The mixture A₆B₂ in a one-dimensional trap, with contact forces

Six bosons A of mass 4 and two bosons B of mass 1 move in ℝ, each with p²/2m + ½mx² (ħ = ω = 1). A pair at distance r has V = 0.2δ(r) for AA, V = 0.2δ(r) for AB and V = −0.2δ(r) for BB. E is the ground-state energy.

Bounds, including those on the pairs' levels, are rounded outwards (lower ones down, upper ones up). The gap and percentages come from the printed numbers.

The total mass is 24 + 2 = 26. Post's identity makes H − 1/2 a sum of pair terms ½wp² + ½kr² + V, with k = mm′/26 and w = (m + m′)²/(26mm′). For gδ(r) the lowest level is η√(wk), where 2Γ(¾ − η/2)/Γ(¼ − η/2) = −γ and γ = g/(w³k)^¼.
pair | number | k | w | √(wk) | γ | η | level ≥
AA | 15 | 8/13 | 2/13 | 0.3077 | 0.9192 | 0.8708 | 0.2679
AB | 12 | 2/13 | 25/104 | 0.1923 | 0.9302 | 0.8739 | 0.1680
BB | 1 | 1/26 | 2/13 | 0.07692 | −1.8385 | −1.6234 | −0.1249
So E ≥ 0.5 + 15 × 0.2679 + 12 × 0.1680 − 0.1249 = 6.4096.

The internal kinetic energy of A₆ and B₂ can be reshared, since any normalized mix of pᵢ − P/N, pⱼ − P′/N′ and two species' relative momentum is conjugate to r, with P and P′ their total momenta. A share s from N bosons of total mass M gives like pairs w = 4s/M, and n unlike pairs √w = Σ√(s(N − 1)²/Mn) + √((M + M′)²/26MM′n). A gives 0.92 (was 12/13) to AA and 0.08 (was 1/13) to AB; B gives 0.738 (was 12/13) to AB and 0.262 (was 1/13) to BB (20 ms to optimize).
pair | w, rounded down | √(wk) | γ | η | level ≥
AA | 0.92 × 1/6 ≥ 0.15333 | 0.3072 | 0.9216 | 0.8715 | 0.2677
AB | [√(0.08 × 25/288) + √(0.738 × 1/24) + √(13/288)]² ≥ 0.22198 | 0.1848 | 0.9875 | 0.8894 | 0.1643
BB | 0.262 × 2 ≥ 0.52400 | 0.1420 | −0.7333 | −0.0551 | −0.0079
Now E ≥ 0.5 + 15 × 0.2677 + 12 × 0.1643 − 0.0079 = 6.4792.

From above take exp(−½Σar²), with a = 0.41 for AA, 0.098 for AB and 0.078 for BB. A pair has ⟨r²⟩ = (1/2)R and ⟨δ⟩ = 1/√(πR), where R is its resistance in a network of conductances a. Modes within A have stiffness 6 × 0.41 + 2 × 0.098 = 2.656 and within B have stiffness 6 × 0.098 + 2 × 0.078 = 0.744. Energies are rounded up.
pair | R | (1/4)a(1/m + 1/m′) | (1/4)kR | ⟨V⟩ | all such pairs
AA | 2/2.656 ≈ 0.7530 | 0.0513 | 0.1159 | 0.1301 | 4.4595
AB | (5/6)/2.656 + (1/2)/0.744 + 1/1.176 ≈ 1.836 | 0.0307 | 0.0707 | 0.0833 | 2.2164
BB | 2/0.744 ≈ 2.688 | 0.0390 | 0.0259 | −0.0688 | −0.0039
With the centre of mass, E ≤ 7.1720.

So 6.4792 ≤ E ≤ 7.1720. The gap 0.6928 is 23% of the trial state's Σ|⟨V⟩| = 3.02, and resharing closed 9% of Post's. Gaussians of the unrounded widths overshoot the reshared levels by totals of 0.4381 for AA, 0.2391 for AB and 0.0137 for BB, leaving 0.0019 for the trial state's extra kinetic energy and rounding. Repulsion wins, as E is above the free 4.

Changing only AB gives:
V for AB | A's share to AB | Post | reshared | upper
−0.2δ(r) | 0.27 | 3.787 | 3.959 | 4.781
0.1δ(r) | 0.066 | 6.054 | 6.129 | 6.648
0.4δ(r) | 0.12 | 6.848 | 6.913 | 8.102